Bosons with frustrated hopping on the kagome lattice at filling 2/3

Each site of the infinite kagome lattice (corner-sharing triangles) holds any number of bosons, n = b†b. A site has 4 neighbours.
H = Σ_⟨ij⟩ K_ij + Σ u_i, with K_ij = b_i†b_j + h.c. and u = (3/2)n(n − 1).
Bound e, the lowest energy per site at mean density ⟨n⟩ = 2/3.

Bounds and percentage ranges are rounded outwards (lower ends down, upper ends up). Gaps and other percentages come from the printed numbers.

Anderson's bound writes H as a sum of overlapping cluster Hamiltonians h, each at least its lowest level. A chemical potential handles the density: replacing u by v = u + 2.64n shifts e by 1.76. Each h conserves N = Σ n, so small N can be diagonalized (levels at or near the minimum are rounded down, to certified floors). For the tail of large N, h is bounded by a sum of one-site floors, since ±K_ij ≤ n_i + n_j.
A bond has h = K₁₂ + ¼(v₁ + v₂). On |0, 2⟩, |1, 1⟩, |2, 0⟩ it is [2.07, √2, 0; √2, 1.32, √2; 0, √2, 2.07]. For N = 0…2 the lowest levels are 0, −0.3401, −0.3399. For whole n the floor is 0.375n² − 0.715n ≥ 0.41n − 0.75 on each end, so h ≥ 0.41N − 1.5, which is at least −0.27 from N = 3 on. So e ≥ −1.76 + 2 × (−0.3401) ≥ −2.441.

For the star of bonds around a site, let h be 0.57u + 1.25n at the centre, plus the mean of 0.43u + 1.27n + 2K over its 4 neighbours. For N = 0…6 the lowest levels are 0, −0.32, −0.509, −0.5974, −0.5968, −0.512, −0.344, and none is below −0.095 from there to N = 9. For whole n the floor is 0.855n² − 1.605n ≥ 0.46n − 1.21 on the centre and 0.16125n² − 0.34375n ≥ 0.46n − 0.9625 on each of 4 tips, so h ≥ 0.46N − 5.06, which is at least −0.46 from N = 10 on. The stars add up to H with u replaced by u + 2.52n, so e ≥ −1.68 − 0.5974 ≥ −2.278.

Trial states bound e from above. The best Gutzwiller product of one-site states that was found has probabilities P(0), P(1), … ≈ 0.422, 0.493, 0.081, 0.004, <0.001, … with |⟨b⟩| = 0.77; its phases are optimized over a 3-site cell. From its unrounded amplitudes, on-site energy 0.28 and hopping −1.188 give e ≤ −0.908. Products of clusters of 2 sites, holding 1/4 of the bonds, give −0.916. Those of 3 sites, holding 1/2 of the bonds, give −0.926.

In the table, a cluster's bonds first have equal weights within a class, each with its share of its ends. Then each u, n and bond gets its own weight. The chemical potential is optimized for every entry. Sectors up to the listed N are certified one by one. A star's rim is the bonds among its tips. Gaps from the reweighted bounds to −0.926 are relative to T = 1.18, the size of the hopping energy in the cluster product.
clusters | sites | N ≤ | states in the largest sector | e ≥ (equal) | e ≥ (reweighted) | gap | seconds
bonds | 2 | 24 | 25 | −2.440 | −2.440 | 128% | 0.1
pairs of adjacent bonds | 3 | 5 | 21 | −2.387 | −2.385 | 124% | 0.09
triangles | 3 | 8 | 45 | −1.092 | −1.092 | 14% | 0.1
stars | 5 | 9 | 715 | −2.280 | −2.278 | 115% | 1
stars with their rims | 5 | 15 | 3876 | −1.072 | −1.053 | 11% | 41

Once averaged over the lattice's symmetries, a state has the same ⟨n⟩, ⟨u⟩ and ⟨K⟩ throughout each class, and reweighting exploits that. The optimum of the equally weighted stars with their rims has these uncertified averages:
part | averages | its best share of the class's u or K
α: 1 site of degree 4 | ⟨n⟩ = 0.75, ⟨u⟩ = 0.03 | 0.30
β: 4 sites of degree 2 | ⟨n⟩ = 0.63, ⟨u⟩ = 0.24 | 0.70
4 bonds α–β | ⟨K⟩ = −0.47 | 0.68
2 bonds β–β | ⟨K⟩ = −0.91 | 0.32
After reweighting, ⟨u⟩ = 0.18 on sites and ⟨K⟩ = −0.62 on bonds. Leaving the weights of n, of u or of the bonds unoptimized gives −1.056, −1.053 or −1.055. With all weights free, also making equivalent sites agree on every P(n) up to n = 4 gives −1.051. At the reweighted optimum (−1.053) the 5-site cluster has N = 3 and 4 with weights 0.67 and 0.33, and P(n) ≈ 0.390, 0.558, 0.049, 0.003, <0.001, … on a site of degree 4, against 0.415, 0.507, 0.075, 0.003, <0.001, … in the cluster product. Thus −1.051 ≤ e ≤ −0.926, and the Gutzwiller bound is too high by 1.5% to 13% of T.

With the hopping scaled by s, using reweighted triangles:
s | e ≥ | Gutzwiller e ≤ | its largest |⟨b⟩|
1/4 | −0.213 | −0.141 | 0.60
1/2 | −0.484 | −0.354 | 0.70
3/4 | −0.781 | −0.618 | 0.75
5/4 | −1.410 | −1.210 | 0.78
3/2 | −1.733 | −1.520 | 0.79
2 | −2.385 | −2.154 | 0.80
As e is concave in s, the true hopping energy at s = 1 is at least (−2.385 + 0.926)/1 = −1.459 and at most (−0.926 + 0.213)/0.75 < −0.950.